Weighted clusters for the spin-1 bilinear-biquadratic model on the maple-leaf lattice, J = (1, 1, 1), b = 0.2

Spins 1 sit on the infinite maple-leaf lattice (3⁴.6). Its 2D cell has six sites (A1 to A6), and A4(0,−1) is A4 shifted by (0,−1) cells. Each cell's 15 bonds form three symmetry classes:
class 1, J₁ = 1: A1–A2, A1–A5, A2–A5, A3–A4, A3–A6, A4–A6 (making triangles)
class 2, J₂ = 1: A1–A4(0,−1), A2–A6, A3–A5(−1,0) (making dimers)
class 3, J₃ = 1: A1–A3(1,0), A1–A6(0,−1), A2–A3, A2–A4(0,−1), A4–A5(−1,0), A5–A6 (making hexagons)
H = Σ J [Sᵢ·Sⱼ + b (Sᵢ·Sⱼ)²] counts each bond once, with b = 0.2 and ħ = 1. Bound the ground-state energy per site, e.

Bounds are rounded outwards (lower ones down, upper ones up), and a tiny safety margin can shift even round values. Unless stated otherwise, gaps and percentages come from the printed numbers.

Let c₁, c₂, c₃ be the means of ⟨S·S⟩ over each class and q₁, q₂, q₃ those of ⟨(S·S)²⟩ over each class. Then e = c₁ + 0.5 c₂ + c₃ + 0.2 q₁ + 0.1 q₂ + 0.2 q₃. One bond has S·S = −2, −1, 1 at total spin 0, 1, 2, with levels −1.2, −0.8, 1.2. Term by term, e ≥ −(5/2) × 1.2 = −3.0000.

Any state bounds e from above. These repeat a unit along the given cell vectors, perhaps with commuting or disjoint gates on top, so that interval arithmetic can evaluate them on the infinite lattice.
optimized unit | repeated by | e ≤
18 unentangled spins | (1,2) (1,−1) | −0.5599
one 10-site and one 8-site cluster | (1,2) (1,−1) | −0.7666
one 10-site and one 8-site cluster joined by five 3-site gates | (1,2) (1,−1) | −0.8395

For Anderson's cluster bound, spread one cell's total couplings, 6 for c₁, 3 for c₂, 6 for c₃, 1.2 for q₁, 0.6 for q₂ and 1.2 for q₃, over the matching terms in a cluster, to make an operator W. Averaged over its symmetry copies, ⟨W⟩ = 6e in the ground state, so e ≥ λ/6 for its lowest eigenvalue λ. The weights can be tuned, and other terms added with weights that cancel over equivalent places, since neither changes that average. These are six of 44 clusters tried with tuned weights, each the best trade-off of bound and simplicity in its size range, except V, picked as a weaker contrast:
I, a class-2 bond with two of its six neighbours: A1, A4(0,−1), A2, A6(0,−1)
II, A1 with four of its five neighbours: A1, A3(1,0), A5, A2, A4(0,−1)
III, A1 with its five neighbours and one further site: A1, A3(1,0), A5, A2, A4(0,−1), A6(0,−1), A3(0,−1)
IV, a class-2 bond with its six neighbours: A1, A4(0,−1), A2, A6(0,−1), A5, A3(0,−1), A3(1,0), A5(−1,−1)
V, a class-3 hexagon with two of its twelve neighbours: A1, A3(1,0), A2(1,0), A4(1,−1), A5(0,−1), A6(0,−1), A5, A3(1,−1)
VI, a class-2 bond with its six neighbours and two further sites: A1, A4(0,−1), A2, A6(0,−1), A5, A3(0,−1), A3(1,0), A5(−1,−1), A6, A2(0,−1)

The table has certified lower bounds on e, with the number of free weights in brackets. The gap is from a row's best bound to the best trial state's energy, relative to 1.5062, that state's depth below the infinite-temperature energy 2/3.
cluster | sites | bonds by class | equal weights | tuned weights | added pair terms | added four-site terms | gap | seconds
I | 4 | 2+1+2 | −1.4001 | none free | none free | none free | 37% | <0.1
II | 5 | 3+2+2 | −1.4448 | −1.2496 (8) | −1.2494 (10) | −1.2493 (13) | 27% | 0.2
III | 7 | 6+2+3 | −1.4067 | −1.0782 (16) | −1.0688 (22) | −1.0561 (43) | 14% | 2
IV | 8 | 6+3+4 | −1.2558 | −1.0437 (8) | −1.0420 (10) | −1.0374 (13) | 13% | 1
V | 8 | 2+2+6 | −1.8415 | −1.5494 (4) | −1.5157 (12) | −1.5106 (30) | 45% | 1
VI | 10 | 6+5+6 | −1.1588 | −1.0275 (12) | −1.0103 (20) | not run | 11% | 29
On VI, tuned weights close 41% of the gap from −1.1588 and added pair terms 5.4%. The 7 sites of III beat the 8 of V by 0.4545.

Number the sites of VI from 1 to 10. Each row's terms share its weight evenly.
for | terms | equal weight | mean in a ground state of that W | tuned weight
c₁ | 1–3, 2–4 | 2 | −1.002 | 2.89
c₁ | 1–5, 2–6 | 2 | −0.160 | 2.1
c₁ | 3–5, 4–6 | 2 | −0.565 | 1.01
c₂ | 1–2 | 0.6 | 0.632 | 1.9
c₂ | 3–9, 4–10 | 1.2 | −0.889 | 0.22
c₂ | 5–7, 6–8 | 1.2 | −0.734 | 0.88
c₃ | 1–4, 2–3 | 2 | −1.119 | 3.23
c₃ | 1–7, 2–8 | 2 | −1.285 | 2.43
c₃ | 5–9, 6–10 | 2 | −0.907 | 0.34
q₁ | 1–3, 2–4 | 0.4 | 1.927 | 0.62
q₁ | 1–5, 2–6 | 0.4 | 1.105 | 0.15
q₁ | 3–5, 4–6 | 0.4 | 1.256 | 0.43
q₂ | 1–2 | 0.12 | 1.059 | 0.44
q₂ | 3–9, 4–10 | 0.24 | 1.635 | 0.34
q₂ | 5–7, 6–8 | 0.24 | 1.269 | −0.18
q₃ | 1–4, 2–3 | 0.4 | 2.041 | 0.66
q₃ | 1–7, 2–8 | 0.4 | 2.127 | 0.48
q₃ | 5–9, 6–10 | 0.4 | 1.210 | 0.06
Equal weights let c₁ be −1.002 on 1–3 but −0.160 on the equivalent 1–5. Tuning gives these two terms the weights 1.4 and 1.1, and both means become −0.651 in a mixture of the tuned W's lowest states. For total Sᶻ = 0, 1, 2, 3, 4, W's lowest levels are −6.1653, −6.1653, −6.1626, −6.0922, −5.9548, and no other sector goes below the least of them. With these rounded weights, interval Cholesky factorization proves W ≥ −6.1653, so e ≥ −1.0276. The table's −1.0275 comes from a separate certificate, with the weights tuned to seven decimals.

That optimum still tells apart operators that the lattice makes equivalent. Added terms equalize the sets (a), (b) and (c) in turn, each the best of up to four tried, using six of the eight further free weights.
set | added terms | mean just before its turn | weight
(a) | S·S on 1–8, 2–7 | −0.267 | 0.64
(a) | S·S on 1–10, 2–9 | −0.240 | 0.02
(a) | S·S on 7–9, 8–10 | −0.505 | −0.66
(b) | S·S on 1–6, 2–5 | 0.765 | 0.53
(b) | S·S on 1–9, 2–10 | 0.652 | −1.03
(b) | S·S on 3–7, 4–8 | 0.773 | 0.5
(c) | (S·S)² on 1–8, 2–7 | 1.429 | 0.21
(c) | (S·S)² on 1–10, 2–9 | 1.397 | −0.06
(c) | (S·S)² on 7–9, 8–10 | 1.352 | −0.15
The 18 earlier weights are now 3.14, 1.98, 0.88, 2.35, 0.14, 0.51, 3.3, 2.69, 0.01, 0.64, 0.37, 0.19, 0.52, 0.24, −0.16, 0.68, 0.41, 0.11. With this rounding, W ≥ −6.0630, so e ≥ −1.0105, a gain of 0.0171. With unrounded weights, the three steps bring 36%, 57% and 7% of the gain. The table's −1.0103 comes from a separate certificate, with all 20 free weights tuned to seven decimals.

The best lower bound is the table's entry for VI with added pair terms, whose certificate isn't printed. So −1.0103 ≤ e ≤ −0.8395, which is 0.2796 to 0.4504 below the unentangled state's −0.5599. Diagonalizing 12 sites with periods (1,2) (1,0) gives an uncertified −0.8183, which the upper bound rules out for the infinite lattice.
uncertified mean | optimum of cluster VI | best trial state | difference × coefficient in e
c₁ | −0.6420 | −0.6273 | 0.0147
c₂ | −0.3202 | −0.2623 | 0.0290
c₃ | −0.9853 | −0.8648 | 0.1205
q₁ | 1.4446 | 1.4972 | 0.0105
q₂ | 1.2207 | 1.2352 | 0.0015
q₃ | 1.8312 | 1.8037 | −0.0055
The last column adds up to 0.1707, which differs from cluster VI's gap of 0.1708 owing to rounding.

Retuning cluster IV, without added terms, at other values of b gives these bounds, beside some of its uncertified means:
b | e ≥ | q₁ | q₂ | q₃
−0.4 | −3.8373 | 1.93 | 1.51 | 2.59
−0.2 | −2.8126 | 1.76 | 1.33 | 2.51
0 | −1.8715 | 1.59 | 1.22 | 2.24
0.4 | −0.3226 | 1.32 | 1.21 | 1.50
0.6 | 0.3395 | 1.26 | 1.19 | 1.35
1 | 1.5566 | 1.16 | 1.12 | 1.17
Used as a trial state at another b, the original ground state has energy e + (q₁ + 0.5 q₂ + q₃)(b − 0.2), which can't be below that row's bound. Since e ≤ −0.8395, b = 1 gives q₁ + 0.5 q₂ + q₃ ≥ (1.5566 + 0.8395)/0.8 ≥ 2.995 and b = −0.2 gives q₁ + 0.5 q₂ + q₃ ≤ (−2.8126 + 0.8395)/(−0.4) ≤ 4.933.